Consistent marginals for the bond-alternating XXZ chain

Each cell n ∈ ℤ has two spins ½, with Pauli matrices (Xₙ, Yₙ, Zₙ) and (X′ₙ, Y′ₙ, Z′ₙ), and

H = Σₙ [XₙX′ₙ + YₙY′ₙ + ZₙZ′ₙ + X′ₙXₙ₊₁ + Y′ₙYₙ₊₁ + 0.5 Z′ₙZₙ₊₁].

Bound the ground-state energy per cell, e, by requiring a cluster's density matrix to look translation invariant.

Gaps and percentages come from the printed, rounded numbers, unless stated otherwise.

On the consecutive sites 1, 1′, 2, 2′, 3 (written 1…3), sharing each term equally among its copies gives

K = (1/2) (X₁X′₁ + X₂X′₂ + Y₁Y′₁ + Y₂Y′₂ + Z₁Z′₁ + Z₂Z′₂ + X′₁X₂ + X′₂X₃ + Y′₁Y₂ + Y′₂Y₃) + (1/4) (Z′₁Z₂ + Z′₂Z₃),

whose translates add up to H. The sectors of K begin at −3.577 for even parity of the number of steps down from all spins up and −3.577 for odd. So e ≥ −3.577 (bounds are verified and rounded outwards). Averaged over translations, the true state has the same reduced density matrix (marginal) on sites 1, 1′, 2 and on 2, 2′, 3, and minimizing ⟨K⟩ under that condition raises the bound to −3.475. To see what matters, each row below requires one more operator to have the same mean on all its copies in the cluster. Each was picked for its gain and simplicity, from up to 13 tried at that step.

operator | copies' means in the previous optimal density matrix | e ≥ | part of the full gain so far | lost if only this row is dropped (from unrounded values)
ZₙZ′ₙ | −0.84, −0.60 | −3.515 | 61% | 4%
Z′ₙZₙ₊₁ | −0.37, −0.57 | −3.492 | 83% | 0.7%
XₙX′ₙ | −0.794, −0.754 | −3.489 | 86% | 6%
YₙY′ₙ | −0.809, −0.756 | −3.483 | 92% | 6%
X′ₙXₙ₊₁ | −0.480, −0.532 | −3.479 | 96% | 3%
Y′ₙYₙ₊₁ | −0.480, −0.534 | −3.476 | 99% | 3%

The multipliers of these conditions add terms that cancel between translates. Rounded, they give the certificate

K′ = 0.3 X₁X′₁ + 0.7 X₂X′₂ + 0.3 Y₁Y′₁ + 0.7 Y₂Y′₂ + 0.3 Z₁Z′₁ + 0.7 Z₂Z′₂ + 0.6 X′₁X₂ + 0.4 X′₂X₃ + 0.6 Y′₁Y₂ + 0.4 Y′₂Y₃ + 0.3 Z′₁Z₂ + 0.2 Z′₂Z₃.

The sectors of K′ begin at −3.4763 for even parity and −3.4763 for odd. So e ≥ −3.477. The last row's −3.476 uses the multipliers before rounding, and the full −3.475 uses all the conditions, in separate certificates.

Matrix-product states of bond dimension χ give e ≤ −3.211 (χ = 2), −3.349 (χ = 4) and −3.354 (χ = 8 to 32). The best product state found has −2.000, so the correlation energy is about 1.354. The table's three lower bounds impose no condition, equal means for the terms of H, and equal marginals. The gap from the third to −3.354 is given relative to the correlation energy.

best cluster tried of each length | states | no condition | terms of H | marginals | gap | time
1, 1′, 2 | 8 | −3.702 | −3.702 | −3.702 | 26% | 0.4 s
1…2′ | 16 | −3.702 | −3.702 | −3.702 | 26% | 0.02 s
1…3 | 32 | −3.577 | −3.476 | −3.475 | 8.9% | 0.02 s
1…3′ | 64 | −3.554 | −3.476 | −3.475 | 8.9% | 0.06 s
1…4 | 128 | −3.516 | −3.407 | −3.407 | 3.9% | 0.1 s
1…4′ | 256 | −3.495 | −3.407 | −3.407 | 3.9% | 1 s

Hence −3.407 ≤ e ≤ −3.354. The lower bound comes from the marginals on sites 1…4, by a separate certificate that is not printed. On sites 1…4′, operators outside H add nothing to the digits of −3.407.

uncertified mean | optimum on 5 spins | on 8 | trial state
XₙX′ₙ | −0.777 | −0.796 | −0.855
YₙY′ₙ | −0.777 | −0.796 | −0.855
ZₙZ′ₙ | −0.720 | −0.740 | −0.807
X′ₙXₙ₊₁ | −0.496 | −0.447 | −0.352
Y′ₙYₙ₊₁ | −0.496 | −0.447 | −0.352
Z′ₙZₙ₊₁ | −0.416 | −0.363 | −0.269

The optimum has entropy 1.00 bits on sites 1…3 but 1.35 on 1, 1′, 2, a drop that no translation-invariant state can have. On 1…4′ the drop is 0.91 bits.

With coefficient g on O = Z′ₙZₙ₊₁, equal marginals within sites 1…4 and freshly optimized trial states with χ ≤ 16 give:

g | e ≥ | e ≤ | product state | gap | ⟨O⟩ at the optimum | in the trial state
0.25 | −3.331 | −3.297 | −2.000 | 2.6% | −0.245 | −0.184
0.5 | −3.407 | −3.354 | −2.000 | 3.9% | −0.363 | −0.269
0.75 | −3.514 | −3.433 | −2.000 | 5.7% | −0.490 | −0.371
1 | −3.652 | −3.544 | −2.000 | 7.0% | −0.609 | −0.551
1.5 | −4.002 | −3.930 | −2.500 | 5.0% | −0.778 | −0.843